Pairing of 37 active neutrons in the orbits above ²⁰⁸Pb: quasi-spin bounds

Above a frozen core, the model keeps four levels (g9/2, i11/2, j15/2, d5/2) at ε = 0, 0.8, 1.4, 1.6 MeV, with room for 5, 6, 8, 3 time-reversed pairs. Of the 37 neutrons, one in g9/2 stays unpaired (seniority 1), and its fixed energy 0 is left out. With p_j pairs in level j, and S₊ = Σ S_j₊ creating a pair in any state,
H = 1.6 p₂ + 2.8 p₃ + 3.2 p₄ − G S₊S₋, G = 0.2 MeV.
Bound the lowest energy E in this sector.

Bounds are rounded outwards (lower ones down, upper ones up), and the terms that go into them to the safe side. Gaps come from the printed numbers, unless stated otherwise.

Blocking leaves Ω = 4, 6, 8, 3 places for 18 pairs. The levels are quasi-spins 2, 3, 4, 3/2, with S_j₊S_j₋ = p_j(Ω_j − p_j + 1). The Fermi sea p = (4, 6, 8, 0) gives E ≤ 32 − 0.2·(4·1 + 6·1 + 8·1) = 28.4. The total quasi-spin is ≤ 21/2, so its Casimir gives S₊S₋ ≤ 18·4 = 72 and E ≥ 32 − 0.2·72 = 17.6. The state φ that attains 72 fills each level to 6/7, and has energy (6/7)·41.6 − 14.4 ≤ 21.26.

Hole pairs as bosons. The full levels have Σ 2ε_jΩ_j = 41.6, and S₊S₋ = S₋S₊ + 15. Since Ω_j − p_j ≥ S_j₋S_j₊/Ω_j, Cauchy–Schwarz shows that each of the 3 missing pairs takes away at most z, for any z > 3.2 with G Σ Ω_j/(z − 2ε_j) ≤ 1. At z = 6.428 that sum is 0.2·(4/6.428 + 6/4.828 + 8/3.628 + 3/3.228) < 1, so E ≥ 41.6 − 3 − 3·6.428 ≥ 19.31.

Cauchy–Schwarz. Here the hole ordering S₊S₋ = S₋S₊ + 15 does better. With weights w = 0.134, 0.274, 0.376, 0.216 of sum 1, S₋S₊ ≤ Σ S_j₋S_j₊/w_j, so H ≥ Σ f_j(p_j) − 3 with convex f_j:
f₁ = −(0.2/0.134)(p + 1)(4 − p), increments −2.99, 0, 2.99, 5.97
f₂ = 1.6 p − (0.2/0.274)(p + 1)(6 − p), increments −1.32, 0.14, 1.60, 3.06, 4.52, 5.98
f₃ = 2.8 p − (0.2/0.376)(p + 1)(8 − p), increments −0.39, 0.67, 1.74, 2.80, 3.86, 4.93, 5.99, 7.06
f₄ = 3.2 p − (0.2/0.216)(p + 1)(3 − p), increments 2.27, 4.13, 5.98
The 18 smallest increments end at 5.98 (next: 5.98) and give p = (4, 5, 6, 3), so E ≥ 0 + 3.62 + 9.353 + 9.6 − 3 ≥ 19.57.

Two-level pieces. Write H as a sum of three pieces, each with one step of the spectrum and a share of G, so that E is at least the sum of their minima. With q pairs above level k, a piece is tridiagonal in q, for two quasi-spins that Perron–Frobenius makes maximal.
k | piece | quasi-spins | q | lowest ≥
1 | 1.6 q − 0.066 S₊S₋ | 2, 17/2 | 14 to 17 | 18.107
2 | 1.2 q − 0.1 S₊S₋ | 5, 11/2 | 8 to 11 | 3.683
3 | 0.4 q − 0.034 S₊S₋ | 9, 3/2 | 0 to 3 | −1.521
Piece 1 has diagonal (18.44, 20.634, 23.092, 25.814) and off-diagonal −0.066·(√180, √192, √102). Shifted by −18.107, its pivots are 0.333, 0.172, 0.134, 4.4 > 0.
Piece 2 has diagonal (5.4, 6.3, 7.6, 9.3) and off-diagonal −0.1·(√270, √360, √264). Shifted by −3.683, its pivots are 1.72, 1.04, 0.470, 0.0041 > 0.
Piece 3 has diagonal (−0.612, −0.858, −0.968, −0.942) and off-diagonal −0.034·(√54, √136, 12). Shifted by 1.521, its pivots are 0.909, 0.594, 0.288, 0.0019 > 0.
Summing all three, E ≥ 20.269.

Barta. No off-diagonal element of H is positive, so E is at least the least local energy Hψ/ψ of any ψ > 0. With the amplitude Π x_j^p_j on each placement of the 18 pairs, Hψ/ψ = Σ 2ε_j p_j − G[18 + (Σ p_j/x_j)(Σ (Ω_j − p_j) x_j)]. For x = 1, 0.7511, 0.5644, 0.5021, the five lowest of the 20 fillings p and the highest are
(4, 3, 8, 3): 36.8 − 0.2·(18 + 28.1434·2.2533) ≥ 20.516
(4, 6, 5, 3): 33.2 − 0.2·(18 + 26.8222·1.6932) ≥ 20.516
(1, 6, 8, 3): 41.6 − 0.2·(18 + 29.1376·3) ≥ 20.517
(4, 6, 8, 0): 32 − 0.2·(18 + 26.1627·1.5063) ≥ 20.518
(4, 6, 6, 2): 32.8 − 0.2·(18 + 26.6024·1.6309) ≥ 20.522
(3, 6, 8, 1): 35.2 − 0.2·(18 + 27.1543·2.0042) ≥ 20.715
So E ≥ 20.516.

The projected BCS state (S₁₊ + 0.74 S₂₊ + 0.55 S₃₊ + 0.5 S₄₊)¹⁸|blocked⟩/18! has a squared norm of about 0.000629, the t¹⁸ coefficient of (1 + t)⁴ (1 + 0.5476 t)⁶ (1 + 0.3025 t)⁸ (1 + 0.25 t)³. It has ⟨p⟩ ≈ 3.76, 5.36, 6.53, 2.35 and, from unrounded values, Σ 2ε_j⟨p_j⟩ ≤ 34.39435 and ⟨S₊S₋⟩ ≥ 69.12393, so E ≤ 34.39435 − 0.2·69.12393 ≤ 20.5696. Barta's least and greatest local energies Hψ/ψ for a converged ψ > 0 (20 components, 10 ms) give 20.5690 ≤ E ≤ 20.5691, with ⟨p⟩ ≈ 3.76, 5.35, 6.55, 2.34. That upper bound is a gain of 7.8309 MeV on the sea, of which this projected state misses 0.0064%.

The column G = 0.2 gives the gap from each lower bound above to 20.5691, as a share of that gain. The other two use their own gains, and retuned, unrounded bounds.
method | G = 0.05 | G = 0.2 | G = 0.8 | time
Casimir | 224% | 38% | 8.7% | <1 ms
bosons | 45% | 16% | 6.6% | 70 ms
Cauchy–Schwarz | 19% | 13% | 11% | 30 ms
two-level pieces | 42% | 3.8% | 0.24% | 20 ms
Barta | 9.2% | 0.68% | 0.049% | 20 ms